Choosing moments to bound the energy of a C₁₄H₁₄ hydrocarbon with one hexagon in the Pariser–Parr–Pople model

The molecule is C₁₄H₁₄, with the SMILES C=CC=CC1=CC=CC(=CC=C)C1=C. Its 14 carbons, numbered in that order, have one π orbital each, and the 14 bonds are 1–2–…–12, 13–14, 5–13 and 9–13. The Hamiltonian is H = −Σ tᵢⱼhᵢⱼ + U Σ nᵢ↑nᵢ↓ + Σ Vᵢⱼ(nᵢ − 1)(nⱼ − 1), where hᵢⱼ = Σσ (c†ᵢσ cⱼσ + h.c.) hops along a bond. The hopping tᵢⱼ is 2.2 eV on 2–3, 4–5, 5–13, 6–7, 8–9, 9–13 and 10–11, and 2.6 eV on the other bonds, with U = 11.13 eV. The geometry is idealized as flat, with bonds of 1.4 Å, regular rings, radial bonds from the rings and 120° angles in the chains; 1–2–3–4, 2–3–4–5, 3–4–5–13, 13–9–10–11 and 9–10–11–12 are trans. The last sum has each pair of atoms once. At r Å apart, Vᵢⱼ is the Mataga–Nishimoto form U/(1 + Ur/14.4) rounded to 0.01 eV, which at the shortest distances gives 5.35 eV at 1.40 Å, 3.87 eV at 2.425 Å and 3.52 eV at 2.80 Å.

E₀ is the lowest energy of this finite lattice model with 14 π electrons. Which of 10 families of constraints raise a lower bound on it most cheaply?

Bounds are rounded outwards (lower ones down, upper ones up). Unless stated otherwise, gaps and percentages come from the printed numbers.

The Hückel levels are ±5.446, ±4.271, ±3.640, ±3.094, ±2.711, ±1.628 and ±0.695 eV, so 14 free electrons close a shell below a gap of 1.390 eV, at a total of −42.97 eV. With the interaction, the best determinant found, which breaks spin symmetry with |n↑ − n↓| up to 0.68, gives E₀ ≤ −22.9499 eV, and a matrix-product state of bond dimension 200 gives E₀ ≤ −26.2197 eV. Their difference, 3.2698 eV, serves as the correlation energy.

A ground state makes the matrix ⟨A†B⟩ positive semidefinite for A, B in any list of operators, and has ⟨A†(Σnᵢ − 14)⟩ = 0, so the least ⟨H⟩ under these conditions is a lower bound. The first list has 1, cᵢσ, nᵢ, nᵢ↑nᵢ↓, cᵢ↑cᵢ↓, the spins Sᵢ and their adjoints. Averaging over spin rotations and particle–hole conjugation leaves 427 unknown moments, and the bound is −42.9687 eV, which up to rounding is no better than dropping the interaction. No state has the optimal moments found. They make atom 2 empty, single and double with probabilities p₀ = 0.000, p₁ = 1.000 and p₂ = 0.000, for which Cauchy–Schwarz limits √(⟨h₁₂⟩² + ⟨h₂₃⟩²) to √(8p₁)(√p₀ + √p₂) = 0.00, yet they have √(1.807² + 0.839²) = 1.99.

At atom 5 the equations of motion are
  [c₅↑, H] = −2.2c₄↑ − 2.6c₆↑ − 2.2c₁₃↑ + 11.13n₅↓c₅↑ + φc₅↑,
  [n₅↓c₅↑, H] = 11.13n₅↓c₅↑ + φn₅↓c₅↑ − 2.2(n₅↓c₄↑ − S⁻₅c₄↓ + c†₄↓c₅↑c₅↓) − 2.6(n₅↓c₆↑ − S⁻₅c₆↓ + c†₆↓c₅↑c₅↓) − 2.2(n₅↓c₁₃↑ − S⁻₅c₁₃↓ + c†₁₃↓c₅↑c₅↓),
where φ = 5.35(n₄ − 1) + 5.35(n₆ − 1) + 5.35(n₁₃ − 1) + 3.87(n₃ − 1) + … is the potential of the other atoms.
They suggest some of these 10 candidates, each taken together with adjoints, spin-rotated images and i ↔ j:
- Hubbard operators: nᵢ↓cᵢ↑ on the 14 atoms
- singlet pairs: cᵢ↑cⱼ↓ − cᵢ↓cⱼ↑ on the 14 bonds
- triplet pairs: cᵢ↑cⱼ↑ on the 14 bonds
- spin-dressed electrons: Sᶻᵢcⱼ↑ + S⁻ᵢcⱼ↓ on the 14 bonds
- pair-dressed holes: c†ⱼ↓cᵢ↑cᵢ↓ on the 14 bonds
- electron triples: cᵢ↑cᵢ↓cⱼ↑ on the 14 bonds
- spin-dressed Hubbard operators: Sᶻᵢ(nⱼ↓ − ½)cⱼ↑ + S⁻ᵢ(nⱼ↑ − ½)cⱼ↓ on the 14 bonds
- distant charge dressings: nᵢcₖ↑ on the 17 pairs i, k two bonds apart
- two-site density matrices: ρ ⪰ 0 on the 14 bonds
- three-site density matrices: ρ ⪰ 0 on the 17 connected triples

Each round tries every candidate left. The table gives the share of the remaining gap that it closes, and in brackets the moments that it adds. Of those that close at least 2% and a third of the round's largest share, the best per added moment is kept. A row ends when its family is kept, and too large means over 3500 moments. We stop after six rounds. Figures for sets whose bounds aren't printed use unrounded values.

candidate | round 1 | round 2 | round 3 | round 4 | round 5 | round 6
Hubbard operators | 75% (133) | 65% (119)
singlet pairs | 46% (91) | 20% (91) | 0% (91) | 1% (91) | 2% (74) | 0.3% (74)
triplet pairs | 0% (91) | 0% (91) | 0% (91) | 0% (91) | 0% (74) | 0% (74)
spin-dressed electrons | 0% (347) | 37% (333) | 34% (501)
pair-dressed holes | 46% (316) | 20% (316) | 6% (484) | 4% (814) | 8% (712) | 6% (1008)
electron triples | 0% (213) | 5% (199) | 0% (199) | 0% (199) | 0.5% (148) | 0.2% (148)
spin-dressed Hubbard operators | 0% (381) | 13% (367) | 22% (501) | 19% (780) | 15% (712)
distant charge dressings | 0% (459) | 6% (459) | 23% (663) | 16% (1063) | 7% (995) | too large
two-site density matrices | 34% (14)
three-site density matrices | 70% (626) | 55% (612) | 35% (578) | 35% (493)

round | added | moments | largest block | seconds for the kept set | E₀ ≥ | gap/correlation energy
1 | two-site density matrices | 441 | 15 | 0.3 | −37.2366 | 337%
2 | Hubbard operators | 560 | 28 | 0.5 | −30.1248 | 119%
3 | spin-dressed electrons | 1061 | 56 | 1.9 | −28.8161 | 79%
4 | three-site density matrices | 1554 | 56 | 5.6 | −27.8967 | 51%
5 | spin-dressed Hubbard operators | 2266 | 84 | 12 | −27.6467 | 44%
6 | pair-dressed holes | 3274 | 112 | 24 | −27.5580 | 41%

The spin-dressed electrons work together with the two-site density matrices: they raise the bound by under 0.001 eV in round 1, but by 4.108 eV in round 2. Once the Hubbard operators are in, the gain from three-site density matrices falls from 6.026 eV to 1.352 eV. Leaving one family out of the final set multiplies its gap by 1.00 (two-site density matrices), 1.53 (Hubbard operators), 1.42 (spin-dressed electrons), 1.53 (three-site density matrices), 1.15 (spin-dressed Hubbard operators) and 1.07 (pair-dressed holes).

Here are some uncertified moments of the optima found, beside the trial state's. Spin correlations are left out where the energy needn't fix them yet.

moment | round 1 | round 2 | round 6 | trial state
⟨n₁↑n₁↓⟩ | 0.080 | 0.113 | 0.129 | 0.128
⟨n₂↑n₂↓⟩ | 0.080 | 0.146 | 0.153 | 0.147
⟨n₃↑n₃↓⟩ | 0.063 | 0.143 | 0.152 | 0.148
⟨n₄↑n₄↓⟩ | 0.063 | 0.144 | 0.155 | 0.148
⟨n₅↑n₅↓⟩ | 0.055 | 0.163 | 0.174 | 0.165
⟨h₁₂⟩ | 1.467 | 1.562 | 1.609 | 1.645
⟨h₂₃⟩ | 1.306 | 0.885 | 0.750 | 0.655
⟨h₃₄⟩ | 1.327 | 1.457 | 1.505 | 1.559
⟨h₄₅⟩ | 1.062 | 0.862 | 0.803 | 0.657
⟨h₅₆⟩ | 1.247 | 1.325 | 1.362 | 1.448
⟨S₁·S₂⟩ | – | – | −0.467 | −0.494
⟨S₂·S₃⟩ | – | – | −0.120 | −0.092
⟨S₃·S₄⟩ | – | – | −0.401 | −0.440
⟨S₄·S₅⟩ | – | – | −0.126 | −0.087

The mean occupations per one-electron orbital, each rounded on its own, are:

level | round 1 | round 2 | round 6 | trial state
−5.446 | 1.992 | 1.977 | 1.958 | 1.943
−4.271 | 1.995 | 1.962 | 1.938 | 1.922
−3.640 | 1.968 | 1.944 | 1.921 | 1.903
−3.094 | 1.967 | 1.930 | 1.919 | 1.888
−2.711 | 1.975 | 1.909 | 1.895 | 1.870
−1.628 | 1.936 | 1.797 | 1.831 | 1.808
−0.695 | 1.891 | 1.511 | 1.652 | 1.704
0.695 | 0.109 | 0.489 | 0.348 | 0.296
1.628 | 0.064 | 0.203 | 0.169 | 0.192
2.711 | 0.025 | 0.091 | 0.105 | 0.130
3.094 | 0.033 | 0.070 | 0.081 | 0.112
3.640 | 0.032 | 0.056 | 0.079 | 0.097
4.271 | 0.005 | 0.038 | 0.062 | 0.078
5.446 | 0.008 | 0.023 | 0.042 | 0.057

With the multipliers checked in interval arithmetic, the families kept give −27.5580 ≤ E₀ ≤ −26.2197 eV.